Casimir bounds for Ni₁₆ as a Möbius ladder with 8 rungs

All 16 sites are Ni²⁺ (s = 1). H = Σ J Sᵢ·Sⱼ over 24 bonds (model values, cm⁻¹):
J = 12 on 1–2, 1–16, 2–3, 3–4, 4–5, 5–6, 6–7, 7–8, 8–9, 9–10, 10–11, 11–12, 12–13, 13–14, 14–15, 15–16
J = −8 on 1–9, 2–10, 3–11, 4–12, 5–13, 6–14, 7–15, 8–16
Bound E₀, the lowest of its 4.3×10⁷ energies, by splitting H into solvable pieces.

Bounds are rounded outwards (lower ones down, upper ones up). Gaps, the slack and its shares come from the printed numbers.

If H is a sum of pieces, E₀ is at least the sum of their lowest eigenvalues. S(A) sums the spins on the sites A, so S(A)² = Σ s(s+1) + 2Σ Sᵢ·Sⱼ. Two such spins of sizes a and b, coupled to c (written a ⊗ b → c), have S(A)·S(B) = [c(c+1) − a(a+1) − b(b+1)]/2. Images are under the 32 symmetries generated by (2 16)(3 15)(4 14)(5 13)(6 12)(7 11)(8 10) and (1 2 3 4 5 6 7 8 9 10 11 12 13 14 15 16).

Minimizing each bond, E₀ ≥ −16×12×1×(1 + 1) − 8×8×1×1 = −448. That would need S₁·S(2,16) = −2×2 = −4, below its minimum −3.

A star is a site with some of its neighbours. A linear program shares the couplings among stars:
  6 S₁·S(2,16) ≥ −6×1×(2 + 1) = −18 [16 images]
  −8 S₁·S₉ ≥ −8×1×1 = −8; likewise S₂·S₁₀, S₃·S₁₁, S₄·S₁₂, S₅·S₁₃, S₆·S₁₄, S₇·S₁₅ and S₈·S₁₆
Pairs in several pieces get their full J: 2×6 = 12 on 1–2 (and pairs equivalent by symmetry). So E₀ ≥ −16×18 − 8×8 = −352. Bicliques such as S(1,8)·S(9,16) gain nothing.

Any state's mean energy bounds E₀ from above. A collinear state with 2, 4, 6, 8, 10, 12, 14, 16 down satisfies every bond and gives −16×12 − 8×8 = −256. In a coupled state Sᵢ acts as gᵢS(A) (projection theorem), with g = 1 at first. Joining A to B adds the energy K times the product S(A)·S(B), where K = Σ J gᵢgⱼ over the bonds between them:
  Align S(1,3,9,11) to 4: g = 1/4, inner bonds −2×8×1 = −16.
  Align S(2,10) to 2: g = 1/2, inner bonds −8×1 = −8.
  Align S(4,6,12,14) to 4: g = 1/4, inner bonds −2×8×1 = −16.
  Align S(5,13) to 2: g = 1/2, inner bonds −8×1 = −8.
  Align S(7,15) to 2: g = 1/2, inner bonds −8×1 = −8.
  Align S(8,16) to 2: g = 1/2, inner bonds −8×1 = −8.
  S(1,3,9,11) with S(2,10), 4 ⊗ 2 → 2: product (6 − 20 − 6)/2 = −10, K = 4×12×(1/4)×(1/2) = 6, energy −60; g scales by (20 − 10)/6 = 5/3 and −2/3.
  S(4,6,12,14) with S(5,13), 4 ⊗ 2 → 2: product (6 − 20 − 6)/2 = −10, K = 4×12×(1/4)×(1/2) = 6, energy −60; g scales by (20 − 10)/6 = 5/3 and −2/3.
  S(4,5,6,12,13,14) with S(8,16), 2 ⊗ 2 → 4: product (20 − 6 − 6)/2 = 4, K = 0, energy 0; g scales by 1/2 and 1/2.
  S(1,2,3,9,10,11) with S(7,15), 2 ⊗ 2 → 4: product (20 − 6 − 6)/2 = 4, K = 0, energy 0; g scales by 1/2 and 1/2.
  S(1,2,3,7,9,10,11,15) with S(4,5,6,8,12,13,14,16), 4 ⊗ 4 → 0: product (0 − 20 − 20)/2 = −20, K = 4×12×(5/24)×(1/4) + 2×12×(5/24)×(5/24) + 2×12×(1/4)×(1/4) = 121/24, energy −605/6.
So E₀ ≤ −2×16 − 4×8 − 2×60 − 605/6 = −1709/6, with S = 0.

method | certified E₀ | relative gap to −314.18
24 bonds | ≥ −448.00 | 43%
+ 64 stars | ≥ −352.00 | 12%
+ 8 bicliques | ≥ −352.00 | 12%
+ mixtures of S(A)², S(B)², S(A)·S(B) on pairs, ≤ 6 connected sites, stars or bicliques (<0.1 s) | ≥ −352.00 | 12%
SDP, ⟨O†O⟩ ≥ 0 for O linear in the spins (8 moments, <0.1 s) | ≥ −512.01 | 63%
SDP, O quadratic (284 moments, 0.7 s) | ≥ −317.64 | 1.1%
collinear | ≤ −256.00 | 19%
coupled | ≤ −284.83 | 9.3%
matrix-product state (80 multiplets kept, S = 0, 3 s) | ≤ −314.18 | 0

Uncertified ⟨Sᵢ·Sⱼ⟩, averaged over images, in the matrix-product state (coupled state in brackets): −1.349 (−1.150) on 1–2, 0.862 (1.000) on 1–9. The last split's slack, −314.18 + 352 = 37.82, divides among its pieces by how far their means in that state (from unrounded correlations) exceed their minima:
piece | mean | minimum | share with images
6 S₁·S(2,16) | −16.19 | −18 | 77%
−8 S₁·S₉ | −6.9 | −8 | 23%